Hydrogen in a hard sphere with an axial octupole

In atomic units and without spin, H = ½p² − 1/r + 0.3(2z³ − 3x²z − 3y²z) in the continuum ball r < 2, with ψ = 0 at its wall. Enclose E, the lowest level with L_z = 1. Levels are counted within that sector.

Bounds are rounded outwards (lower ones and floors down, upper ones up). Gaps come from the printed numbers.

Split off U = 0.3(2z³ − 3x²z − 3y²z), which is at least −4.8 in the ball. The rest separates, and local energies bound its first levels:
level | orbital | at least | with U = −4.8
1 | 2p | 1.576 | −3.224
2 | 3d | 3.327 | −1.473
3 | 4f | 5.342 | 0.542
4 | 3p | 6.269 | 1.469
5 | 5g | 7.646 | 2.846
6 | 4d | 9.314 | 4.514

Try f = r(2 − r)Y(1, 1), where Y(ℓ, m) are normalized spherical harmonics with Condon–Shortley signs.
  (2z³ − 3x²z − 3y²z)Y(1, 1) = r³[−(6√5/35)Y(2, 1) + (2√30/21)Y(4, 1)], and ⟨r³⟩ = 7/3.
With ⟨½p²⟩ = 21/8 and ⟨1/r⟩ = 7/8, E ≤ 2.625 − 0.875 ≤ 1.750, and the variance is 2.483. Temple's bound E ≥ ⟨H⟩ − variance/(ρ − ⟨H⟩) needs a floor ρ under level 2 but above ⟨H⟩, and −1.473 is too low.

To raise it, replace U by sU − 4.8(1 − s), so that every level rises with s. A floor ρ for one level then stays valid at larger s. There, each negative root of (H − ρ)v = μ(H − ρ)²v in a basis gives a floor ρ + 1/μ for one of the levels below (Lehmann). With 105 polynomials, and each s chosen beforehand from their Ritz values:
s | floor used | new floors, from level 1 | seconds, given the matrices
0.3 | 4.514 for level 6 | −1.789, −0.035, 1.976, 2.900, 4.290 | 0.005
0.55 | 4.290 for level 5 | −0.601, 1.161, 3.164, 4.080 | 0.007
0.7 | 4.080 for level 4 | 0.109, 1.877, 3.873 | 0.007
1 | 3.873 for level 3 | 1.521, 3.305 | 0.006
With ρ = 3.305 as the floor for level 2, the single function f gives E ≥ 1.7500 − 2.483/1.555 ≥ 0.1. Four orthogonal functions, each normalized, do better:
function | row of H | row of H² | coefficient
r(2 − r)Y(1, 1) | 1.7500, 0.9682, −0.3023, 0.4380 | 5.5454, 15.2052, −2.1824, 5.4088 | 50
r(2 − r)(r − 5/4)Y(1, 1) | 0.9682, 7.0500, −0.2342, 0.4362 | 15.2052, 84.5703, −3.8420, 9.8550 | −9
r²(2 − r)Y(2, 1) | −0.3023, −0.2342, 3.7500, 0 | −2.1824, −3.8420, 23.1840, 0.0257 | 1
r⁴(2 − r)Y(4, 1) | 0.4380, 0.4362, 0, 9.1000 | 5.4088, 9.8550, 0.0257, 138.8405 | −1
That mixture has ⟨H⟩ ≈ 4025.5572/2583 ≈ 1.5585, ⟨H²⟩ ≈ 6678.4134/2583 ≈ 2.5855 and variance 0.157, so 1.468 ≤ E ≤ 1.559.

Lehmann's lower bound is Temple's for the best mixture. Here it and Ritz's upper bound use polynomials in r, x, y and z that vanish at the wall, and Δ ≈ 1.78 is the distance to level 2.
degree | functions | Lehmann from 3.305 | Ritz | gap/Δ | seconds, given the matrices
2 | 1 | 0.1 | 1.8 | 0.96 | 0.003
3 | 3 | 1.450 | 1.549 | 0.056 | 0.005
4 | 6 | 1.458 | 1.544 | 0.048 | 0.003
5 | 10 | 1.487 | 1.526 | 0.022 | 0.004
6 | 15 | 1.5207 | 1.5219 | 6.7e-4 | 0.004
8 | 28 | 1.52119 | 1.52168 | 2.8e-4 | 0.006
10 | 45 | 1.5216427 | 1.5216461 | 1.9e-6 | 0.007
12 | 66 | 1.521645797 | 1.521645892 | 5.3e-8 | 0.01
The first floor, −1.473, is below E itself.

The best function has ⟨2z³ − 3x²z − 3y²z⟩ ≈ −0.361 (f has 0), and its largest weights are 0.9787 on Y(1, 1), 0.0179 on Y(2, 1), 0.0033 on Y(4, 1), 3.4e-5 on Y(5, 1) and 6.2e-6 on Y(7, 1) (uncertified).

Scaling the applied field:
factor | steps in s | level 2's floor before | after | lower | upper
0.1 | 1 | 2.847 | 3.327 | 1.57547 | 1.57548
0.3 | 1 | 1.887 | 3.325 | 1.57111 | 1.57112
0.7 | 3 | −0.033 | 3.317 | 1.54933 | 1.54934
1 | 4 | −1.473 | 3.305 | 1.52164 | 1.52165
1.3 | 5 | −2.913 | 3.289 | 1.48433 | 1.48434